Quantum bond vibrations in the dianion of cyclopentadienyl, C₅H₅²⁻

In a Su–Schrieffer–Heeger model without Coulomb terms, 7 π electrons in all, each of spin ½, move on 5 carbon atoms, bonded along 1–2–3–4–5–1. The one-electron matrix h has −t on each of the 5 bonds, and each t is the coordinate of its own untruncated oscillator, with the potential (t − 1)²/κ and the quantum ω. In units of an unstrained bond's hopping, κ = 0.4 and ω = 0.05. Enclose the ground energy E, counted from the free oscillators' zero-point energy.

Bounds are rounded outwards (lower ones down, upper ones up), and both terms of a bond's energy are rounded so as to lower it. The tables' gaps come from the printed numbers.

At t = 1, det(x + h) = (x − 2)(x² + x − 1)². The occupied Hückel levels are −2.000, −0.618, −0.618, 1.618, the last singly, which give −4.854. A Lewis structure that doubles 1–5, at t = 1.4, gives E ≤ −1·2.4 = −2.4.

At any geometry the electrons' energy is at least −tr|X| + 2μ, with X = h − μ, and tr|X| ≤ tr(A + XA⁻¹X)/2 for every matrix A > 0. That is quadratic in the t's, so H lies above a set of softened harmonic oscillators. For μ = 0 and a diagonal A, each atom adds −A/2. A bond gains −ct², with c the mean of 1/A on its two atoms, and its ground energy is −c/(1 − κc) + (ω/2)(√(1 − κc) − 1).
A = 1.8, as in McClelland's bound, gives E ≥ −5·0.9 − 5(0.7143 + 0.003) = −8.0865.

From above, relaxing the bonds to t = 1 + κp, with p the bond order, moves the levels to −2.39, −0.74, −0.73, 1.85, at an elastic cost of 0.513. From the unrounded levels, that determinant gives E ≤ −5.366, and mixing in states with one phonon and one electron–hole pair gives E ≤ −5.378 (60 ms). The tables give upper minus lower bound relative to the upper bound's gain over Hückel, here 0.524. The choice A = |X|, with μ at the Fermi level, makes the inequality exact at one geometry, but here μ lies on the half-filled level, so |X| is singular. The first row is worked above, and the last bound is a separate certificate with a full matrix A.
A | E ≥ | gap
a number | −8.0865 | 517%
optimized (40 ms) | −5.567 | 36%

The optimized A leaves frequencies of 0.12, 0.38, 0.38, 0.60, 0.60 times ω. Against the determinant it loses 0.201, 64% of that in the potential's minimum and 36% in zero-point energy, while the phonon admixture gains 0.012. Uncertified:
bonds | relaxed t | mean t in the lower bound
1–2, 1–5 | 1.26 | 1.19
2–3, 4–5 | 1.17 | 1.19
3–4 | 1.11 | 1.19

one change | range of relaxed t | E ≥, optimized A | E ≤ | gap
ω = 0.03 | as above | −5.537 | −5.374 | 31%
ω = 0.3 | as above | −5.832 | −5.409 | 76%
ω = 0.5 | as above | −5.978 | −5.423 | 98%
ω = 1 | as above | −6.265 | −5.449 | 137%
κ = 0.1 | 1.03 to 1.06 | −5.071 | −4.988 | 62%
κ = 0.2 | 1.06 to 1.13 | −5.240 | −5.118 | 46%
κ = 0.3 | 1.09 to 1.20 | −5.404 | −5.248 | 40%
κ = 1.2 | 1.34 to 1.79 | −6.888 | −6.411 | 31%
κ = 1.5 | 1.43 to 1.99 | −7.394 | −6.798 | 31%